Three spin-½ fermions in a row of four wells, in one dimension

Three spin-½ fermions (ħ = m = 1) move in the continuum on the whole line, in the potential v(x) = −4.5 exp(−(x + 3)²/0.5625) − 4 exp(−(x + 1)²/0.5625) − 4 exp(−(x − 1)²/0.5625) − 4 exp(−(x − 3)²/0.5625). They have the softened dipolar repulsion w(r) = 0.5/(r² + 1)^(3/2). E is the lowest doublet, and E′ the lowest quartet.

Bounds, including those on v, orbital energies and Onsager's cost, are rounded outwards (lower ones down, upper ones up). Gaps come from the printed numbers.

Cutting the line at ±7 with Neumann conditions can only lower E, and v ≥ −0.001 outside. With one, two or three particles out there, their repulsion dropped and the rest bounded as below, the energy is at least −5.716 − 0.001 = −5.717, −2.950 − 2 × 0.001 = −2.952 or −3 × 0.001 = −0.003. So a lower bound for |x| < 7 holds on the whole line, up to −5.717.

Inside the cuts, orbitals 1 to 4 have energies of at least −2.950, −2.731, −2.503, −2.251. Dropping w gives E ≥ −2 × 2.950 − 2.731 = −8.631.

Onsager: w is positive definite, so the three particles with countercharges 1, 0.6, 0.6 and 0.4 at −3, −1, 1 and 3 have energy ≥ 0, self-terms included. In place of their repulsion, v gains w(|x + 3|) + 0.6w(|x + 1|) + 0.6w(|x − 1|) + 0.4w(|x − 3|), at a cost of ½(3 + 1² + 0.6² + 0.6² + 0.4²)w(0) + 1.2w(2) + 0.84w(4) + 0.4w(6) ≤ 1.281. The new levels inside the cuts give E ≥ −2 × 2.544 − 2.444 − 1.281 = −8.813, worse than dropping w.

A preliminary trial state gives E ≤ −8.33. Bazley's inequality w ≥ P[P(w + c)⁻¹P]⁻¹P − c holds for any projection P and shift c > 0. If P keeps the orbital products with energy under the cutoff −8.33 + 3c, all others stay at or above −8.33, and a finite matrix gives the bound. Projected singly, the pairs in the orbitals (1,1,2), even or odd under exchange, would trade means for harmonic means:
pair | number | ⟨w⟩ | 1/⟨1/(w + 0.1)⟩ − 0.1
(1,1) even | 1 | 0.265 | 0.167
(1,2) odd | 1.5 | 0.052 − 0.033 ≈ 0.019 | 0.014
(1,2) even | 0.5 | 0.052 + 0.033 ≈ 0.085 | 0.032
First order is about −8.631 + 0.265 + 1.5 × 0.019 + 0.5 × 0.085 ≈ −8.295. The cutoff −8.03 keeps six doublets and gives −8.388. The best trial state's main configurations in the first eight orbitals have these uncertified weights.
orbitals | energy | in that matrix's lowest state | in the best trial state
(1,1,2) | −2 × 2.950 − 2.731 = −8.631 | 0.8872 | 0.8536
(1,1,3) | −2 × 2.950 − 2.503 = −8.403 | 0.0385 | 0.0579
(1,2,2) | −2.950 − 2 × 2.731 = −8.412 | 0.0588 | 0.0484
(1,2,3) | −2.950 − 2.731 − 2.503 = −8.184 | 0.0150 | 0.0196
(2,2,3) | −2 × 2.731 − 2.503 = −7.965 | left out | 0.0055
(2,3,3) | −2.731 − 2 × 2.503 = −7.737 | left out | 0.0045
(1,2,4) | −2.950 − 2.731 − 2.251 = −7.932 | left out | 0.0038
all others | – | 0.0005 | 0.0067

Rayleigh–Ritz with walls at ±7 gives upper bounds, and gaps are relative to w's effect, 0.291.
c | cutoff | Neumann states | lower | upper | gap | time
0.1 | −8.03 | 6 | −8.388 | −8.322 | 23% | 40 ms
0.5 | −6.83 | 20 | −8.350 | −8.337 | 4.5% | 30 ms
1 | −5.33 | 55 | −8.3440 | −8.3390 | 1.7% | 40 ms
2 | −2.33 | 261 | −8.34084 | −8.33986 | 0.34% | 70 ms
3 | 0.67 | 659 | −8.34030 | −8.34001 | 0.10% | 0.23 s
With fewer states, Neumann cuts at ±4 give −8.595 inside and −6.635 outside, and walls there give −8.148. Neumann cuts at ±5 give −8.343 inside and −5.721 outside, and walls there give −8.337. Altogether −8.34030 ≤ E ≤ −8.34001.

The same method encloses the other state.
state | bound without w (inside the cuts) | main orbitals and weight | lower | upper | minus E
lowest quartet | −8.184 | (1,2,3), 99% | −8.0950619 | −8.0950574 | [0.2449481, 0.2452426]

Other repulsions give:
w | E | E′ − E
0.05/(r² + 1)^(3/2) | [−8.59667, −8.59665] | [0.42327, 0.42330]
0.125/(r² + 1)^(3/2) | [−8.54849, −8.54845] | [0.38852, 0.38858]
0.25/(r² + 1)^(3/2) | [−8.47283, −8.47270] | [0.33482, 0.33498]
0.75/(r² + 1)^(3/2) | [−8.23351, −8.23315] | [0.17927, 0.17974]